Moment bounds for a linear bridge between two t₂g³ ions

The cluster has eight orbitals and 10 electrons, with model parameters in eV:
- ion A: orbitals xz, yz and xy at ε = −3; U = 3, J = 0.5
- ligand L: orbitals x and y at ε = 0; no interaction
- ion B: orbitals xz, yz and xy at ε = −3, with xz and yz raised by 1; U = 3, J = 0.5
Each atom has Σ εᵢnᵢ + U Σ nᵢ↑nᵢ↓, plus Kanamori's (U − 5J/2)nᵢnⱼ − 2J Sᵢ·Sⱼ + J(c†ᵢ↑c†ᵢ↓cⱼ↓cⱼ↑ + h.c.) for each pair of its orbitals. The hopping −t Σσ (c†ᵢσ cⱼσ + h.c.) has t = 0.5 for A(xz)–L(x), A(yz)–L(y), B(xz)–L(x) and B(yz)–L(y).

E(S) is this finite model's lowest energy with total spin S, measured from −7 eV, the rounded minimum without hopping. Do high-degree operators on single atoms or bilinears between atoms give the better lower bound?

Bounds are rounded outwards (lower ones down, upper ones up). Gaps and percentages come from the printed numbers, and those marked ≤ are rounded up.

Writing n(s) for n electrons with spin s, the interacting atoms have these lowest energies at and near their fillings:
- A: 2(0) at −3.5; 2(1) at −4.5; 3(1/2) at −3; 3(3/2) at −4.5; 4(0) at 0.5; 4(1) at −0.5
- B: 2(0) at −3.186; 2(1) at −3.5; 3(1/2) at −1.618; 3(3/2) at −2.5; 4(0) at 2.5; 4(1) at 1.5

Without hopping, a lowest state has 3(3/2) on A, 4(0) on L and 3(3/2) on B, at −4.5 − 2.5. With it, numerical eigenvectors give E(0) ≤ −0.22724, E(1) ≤ −0.22589, E(2) ≤ −0.22319 and E(3) ≤ −0.2191. For certified lower bounds we minimize ⟨H⟩ over symmetric moments that make ⟨X†Y⟩ positive semidefinite for X and Y in one list for the whole cluster, in a state annihilated by Σnᵢ − 10, by the total Sᶻ − S and S⁺, and by operators that lead to an impossible sector. The list always has 1, c, c† and the bilinears within each atom.

One route adds the bilinears between atoms, which gives the D, Q and G conditions. The other makes each interacting atom's density matrix positive, and adds the spin-½ parts of its cubic operators c†cc and quintic ones c†c†ccc, with adjoints, in which just one orbital, a hopping one, appears an odd number of times. For example, with A's orbitals numbered in order, the commutator of c₁↑ with that atom's energy is −3c₁↑ + 3n₁↓c₁↑ + 1.5n₂↑c₁↑ + 2n₂↓c₁↑ − 0.5S⁻₂c₁↓ + 0.5c†₁↓c₂↓c₂↑ + 1.5n₃↑c₁↑ + 2n₃↓c₁↑ − 0.5S⁻₃c₁↓ + 0.5c†₁↓c₃↓c₃↑. Spin dressing adds Sᶻc↑ + S⁻c↓, with an ion's spin and another atom's hopping electron.

constraints | moments for each S | seconds | E(0) ≥ | E(1) ≥ | E(2) ≥ | gap/|E(0)|
atomic density matrices | 117, 232, 232 | 0.9 | −0.486 | −0.419 | −0.330 | 114%
those + cubic | 194, 386, 386 | 2.1 | −0.2459 | −0.2443 | −0.2347 | 8.2%
those + cubic + quintic | 897, 1792, 1792 | 32 | −0.2424 | −0.2414 | −0.2328 | 6.7%
DQG | 157, 366, 366 | 1.0 | −0.2294 | −0.2270 | −0.22324 | 0.95%
DQG + atomic density matrices | 195, 442, 442 | 2.6 | −0.2293 | −0.2270 | −0.22324 | 0.91%
both routes | 947, 1946, 1946 | 38 | −0.22815 | −0.22675 | −0.22323 | 0.40%
both + spin dressing | 1109, 2312, 2312 | 58 | −0.22743 | −0.22612 | −0.22322 | 0.084%

For the singlet, which hopping takes down to −0.227 eV, the atomic route leaves 7.0 times the gap that DQG does. The trial states put the triplet 1.35 meV above the singlet, and the table proves at least 1.12 meV. These are some uncertified optimal moments for S = 0, each rounded on its own, where a hop is Σσ (c†c + h.c.).

mean of | first row | with cubic | DQG | last row | trial state, symmetrized
electrons in A(xz) | 1.001 | 1.010 | 1.017 | 1.016 | 1.016
electrons in A(xy) | 1.057 | 1.000 | 1.000 | 1.000 | 1.000
electrons in L(x) | 1.943 | 1.970 | 1.974 | 1.974 | 1.974
electrons in B(xz) | 1.000 | 1.003 | 1.009 | 1.010 | 1.010
electrons in B(xy) | 1.056 | 1.034 | 1.000 | 1.000 | 1.000
spin squared on A | 3.649 | 3.711 | 3.689 | 3.692 | 3.692
spin squared on B | 3.651 | 3.665 | 3.710 | 3.712 | 3.712
hop A(xz)–L(x) | 0.471 | 0.260 | 0.256 | 0.252 | 0.252
hop L(x)–B(xz) | 0.471 | 0.243 | 0.211 | 0.207 | 0.207
spin product of A and B | −3.629 | −3.676 | −3.680 | −3.683 | −3.683

Scaling every hopping changes the comparison as follows.

S | factor | E(S) ≤ | with cubic | gap | DQG | gap
0 | 0.25 | −0.014071 | −0.01500 | 6.6% | −0.014082 | ≤0.08%
0 | 0.5 | −0.05639 | −0.0604 | 7.1% | −0.05654 | 0.27%
0 | 2 | −0.9317 | −1.046 | 12% | −0.9564 | 2.7%
0 | 4 | −3.8783 | −4.543 | 17% | −4.008 | 3.3%
1 | 0.25 | −0.014066 | −0.01493 | 6.1% | −0.014071 | ≤0.04%
1 | 0.5 | −0.056307 | −0.0601 | 6.7% | −0.056375 | 0.12%
1 | 2 | −0.9131 | −1.024 | 12% | −0.9273 | 1.6%
1 | 4 | −3.8034 | −4.393 | 16% | −3.958 | 4.1%
2 | 0.25 | −0.014055 | −0.01453 | 3.4% | −0.014056 | ≤0.01%
2 | 0.5 | −0.056131 | −0.0583 | 3.9% | −0.056134 | ≤0.01%
2 | 2 | −0.87545 | −0.9550 | 9.1% | −0.87603 | 0.066%
2 | 4 | −3.3062 | −3.724 | 13% | −3.3091 | 0.088%